A one-dimensional cluster A₂B₂C with contact forces

The real line holds two bosons A of mass 2, two bosons B of mass 2 and one particle C of mass 1. H = Σpᵢ²/2mᵢ + Σgᵢⱼδ(xᵢ − xⱼ) over ten pairs (ħ = 1), where g(AA) = 0, g(AB) = −1, g(AC) = −1, g(BB) = −2 and g(BC) = −1. Is A₂B₂C stable, and where is the bottom E of its spectrum?

Decimal bounds, including those on the margin of stability, are rounded outwards (lower ones down, upper ones up). Percentages come from the printed bounds.

A pair of reduced mass μ has the cusp exp(−κ|x|), with κ = −μg: κ(AA) = 0 × 1 = 0, κ(AB) = 1 × 1 = 1, κ(AC) = 1 × 2/3 = 2/3, κ(BB) = 2 × 1 = 2 and κ(BC) = 1 × 2/3 = 2/3. So AB is bound at −½ × 1 × 1 = −1/2, AC is bound at −½ × 2/3 × 1 = −1/3, B₂ is bound at −½ × 2 × 2 = −2 and BC is bound at −½ × 2/3 × 1 = −1/3.

Hall–Post: the internal kinetic energy is the sum of the pairs' relative ones with weights (mᵢ + mⱼ)/9, and each weight divides that pair's energy. That gives E ≥ −4 × (1/2)/(4/9) − 2 × (1/3)/(1/3) − 2/(4/9) − 2 × (1/3)/(1/3) = −13.

Barta: E is at least the least Hψ/ψ of any positive ψ. The product ψ of the ten cusps cancels every δ, and decays in each gap at the rate a = Σκ of the pairs spanning it. With vᵢ = −∂ᵢ ln ψ/mᵢ, the 16 orderings up to reflection have
ordering | a | v | Hψ/ψ = −Σ½mv² | probability, rounded to sum to 1
AABBC | 8/3, 16/3, 6, 8/3 | −4/3, −4/3, −1/3, 5/3, 8/3 | −10 | 0.0800
AABCB | 8/3, 16/3, 6, 14/3 | −4/3, −4/3, −1/3, 4/3, 7/3 | −10 | 0.0457
AACBB | 8/3, 16/3, 16/3, 14/3 | −4/3, −4/3, 0, 1/3, 7/3 | −82/9 | 0.0514
ABABC | 8/3, 16/3, 6, 8/3 | −4/3, −4/3, −1/3, 5/3, 8/3 | −10 | 0.0800
ABACB | 8/3, 16/3, 6, 14/3 | −4/3, −4/3, −1/3, 4/3, 7/3 | −10 | 0.0457
ABBAC | 8/3, 16/3, 4, 8/3 | −4/3, −4/3, 2/3, 2/3, 8/3 | −8 | 0.1200
ABBCA | 8/3, 16/3, 4, 8/3 | −4/3, −4/3, 2/3, 4/3, 4/3 | −20/3 | 0.1200
ABCAB | 8/3, 16/3, 16/3, 14/3 | −4/3, −4/3, 0, 1/3, 7/3 | −82/9 | 0.0514
ABCBA | 8/3, 16/3, 16/3, 8/3 | −4/3, −4/3, 0, 4/3, 4/3 | −64/9 | 0.0450
ACABB | 8/3, 4, 16/3, 14/3 | −4/3, −4/3, −2/3, 1/3, 7/3 | −26/3 | 0.0686
ACBAB | 8/3, 4, 16/3, 14/3 | −4/3, −4/3, −2/3, 1/3, 7/3 | −26/3 | 0.0686
BAABC | 14/3, 16/3, 6, 8/3 | −7/3, −1/3, −1/3, 5/3, 8/3 | −12 | 0.0457
BAACB | 14/3, 16/3, 6, 14/3 | −7/3, −1/3, −1/3, 4/3, 7/3 | −12 | 0.0261
BABAC | 14/3, 16/3, 4, 8/3 | −7/3, −1/3, 2/3, 2/3, 8/3 | −10 | 0.0686
BACAB | 14/3, 16/3, 16/3, 14/3 | −7/3, −1/3, 0, 1/3, 7/3 | −100/9 | 0.0146
BBAAC | 14/3, 16/3, 4, 8/3 | −7/3, −1/3, 2/3, 2/3, 8/3 | −10 | 0.0686
The least value, in BAABC and BAACB, proves E ≥ −12. The probabilities go as 1/Πa, halved for ABCBA and BACAB with no separate mirror image, and averaging with their unrounded values gives E ≤ −89344/9801 ≤ −9.1158.

The v need not be a gradient. Squaring ∂ᵢ + mᵢvᵢ proves E ≥ −max Σ½mv² whenever the separation speeds of two neighbours, before and after their exchange, add up to at least −2g: 0 for AA, 2 for AB, 2 for AC, 4 for BB and 2 for BC. The optimum rounds to this, with v reversed and negated in mirror images.
ordering | v | Σ½mv²
AABBC | −1.27, −1.27, −0.36, 1.64, 2.54 | 9.2708
AABCB | −1.29, −1.29, −0.29, 1.17, 2.27 | 9.24965
AACBB | −1.32, −1.32, −0.17, 0.37, 2.37 | 9.25305
ABABC | −1.48, −1.21, −0.12, 1.54, 2.54 | 9.2663
ABACB | −1.5, −1.16, −0.16, 1.22, 2.22 | 9.2938
ABBAC | −1.63, −1.34, 0.66, 1, 2.6 | 9.2681
ABBCA | −1.73, −1.35, 0.65, 1.36, 1.76 | 9.2603
ABCAB | −1.62, −1.21, 0, 0.62, 2.19 | 9.269
ABCBA | −1.72, −1.29, 0, 1.29, 1.72 | 9.245
ACABB | −1.57, −1.34, −0.49, 0.36, 2.36 | 9.302
ACBAB | −1.64, −1.33, −0.54, 0.61, 2.23 | 9.21065
BAABC | −2.03, −0.3, −0.3, 1.4, 2.46 | 9.2867
BAACB | −2, −0.34, −0.34, 1.16, 2.1 | 9.314
BABAC | −2.19, −0.48, 0.55, 0.85, 2.54 | 9.2773
BACAB | −2.09, −0.5, 0, 0.5, 2.09 | 9.2362
BBAAC | −2.29, −0.29, 0.68, 0.68, 2.45 | 9.25425
In ABBAC, for instance, AB has 0.29 + 1.71 = 2 with BABAC, BB has 2 × 2 = 4, BA has 0.34 + 1.66 = 2 with ABABC and AC has 1.6 + 0.4 = 2 with ABBCA. Hence E ≥ −9.314.

For an upper bound, let the rate in a gap depend freely on the two groups that it separates: a = 3 for A–AB₂C, 4.5 for B–A₂BC, 2.6 for C–A₂B₂, 5.4 for A₂–B₂C, 5.5 for AB–ABC, 4.3 for AC–AB₂, 5.4 for B₂–A₂C and 5.8 for BC–A₂B.
ordering | probability, rounded to sum to 1 | v | Σ½mv² | contacts Σga
AABBC | 0.0846 | −1.5, −1.2, −0.2, 1.6, 2.6 | 9.670 | −5.4 − 11.6 − 2.6 = −19.6
AABCB | 0.0489 | −1.5, −1.2, −0.2, 1.3, 2.25 | 9.638 | −5.4 − 5.8 − 4.5 = −15.7
AACBB | 0.0525 | −1.5, −1.2, 0, 0.45, 2.25 | 8.955 | −5.4 − 5.4 − 9 = −19.8
ABABC | 0.0830 | −1.5, −1.25, −0.15, 1.6, 2.6 | 9.775 | −3 − 5.5 − 5.8 − 2.6 = −16.9
ABACB | 0.0480 | −1.5, −1.25, −0.15, 1.3, 2.25 | 9.743 | −3 − 5.5 − 5.8 − 4.5 = −18.8
ABBAC | 0.1120 | −1.5, −1.25, 0.6, 0.85, 2.6 | 8.275 | −3 − 11 − 4.3 − 2.6 = −20.9
ABBCA | 0.0970 | −1.5, −1.25, 0.6, 1.3, 1.5 | 7.268 | −3 − 11 − 4.3 − 3 = −21.3
ABCAB | 0.0506 | −1.5, −1.25, 0, 0.5, 2.25 | 9.125 | −3 − 5.5 − 5.5 − 4.5 = −18.5
ABCBA | 0.0379 | −1.5, −1.25, 0, 1.25, 1.5 | 7.625 | −3 − 5.5 − 5.5 − 3 = −17
ACABB | 0.0659 | −1.5, −1.3, −0.55, 0.45, 2.25 | 8.663 | −3 − 4.3 − 5.4 − 9 = −21.7
ACBAB | 0.0647 | −1.5, −1.3, −0.6, 0.5, 2.25 | 8.768 | −3 − 4.3 − 5.5 − 4.5 = −17.3
BAABC | 0.0553 | −2.25, −0.5, −0.15, 1.6, 2.6 | 11.28 | −4.5 − 5.8 − 2.6 = −12.9
BAACB | 0.0320 | −2.25, −0.5, −0.15, 1.3, 2.25 | 11.24 | −4.5 − 5.8 − 4.5 = −14.8
BABAC | 0.0747 | −2.25, −0.5, 0.6, 0.85, 2.6 | 9.775 | −4.5 − 5.5 − 4.3 − 2.6 = −16.9
BACAB | 0.0169 | −2.25, −0.5, 0, 0.5, 2.25 | 10.63 | −4.5 − 5.5 − 5.5 − 4.5 = −20
BBAAC | 0.0760 | −2.25, −0.45, 0.55, 0.85, 2.6 | 9.670 | −9 − 5.4 − 2.6 = −17
The unrounded entries give E ≤ −9.1995, and sums of 3, 8 and 24 such functions, with identical particles told apart and then symmetrized, give −9.2165, −9.2252 and −9.2272 (2.6 s).

Against E ≤ −9.2272, relative gaps are 41% for Hall–Post, 30% for Barta and 0.43% for the unrounded v, whose bound is −9.2670 (50 ms). Uncertified, the optimum's multipliers (and the trial state) give probability 0.106 (0.110) to ABBAC, 0.092 (0.089) to AABBC and 0.078 (0.087) to ABBCA, the trial state's three likeliest orderings, while ⟨δ⟩ is 1.28 (1.34) for AA, 1.85 (1.85) for AB, 1.43 (1.43) for AC, 2.56 (2.54) for BB and 1.56 (1.55) for BC.

The same bound on the fragments gives thresholds of at least −6.0891 for A + AB₂C, at least −5.6695 for C + A₂B₂, at least −4.0998 for AC + AB₂, at least −3.2034 for A₂ + B₂C, at least −2.9759 for B + A₂BC, at least −2.7640 for B₂ + A₂C, at least −2.0496 for AB + ABC and at least −1.4052 for BC + A₂B. So A₂B₂C is stable, by at least 3.1381, or about 34% of |E|.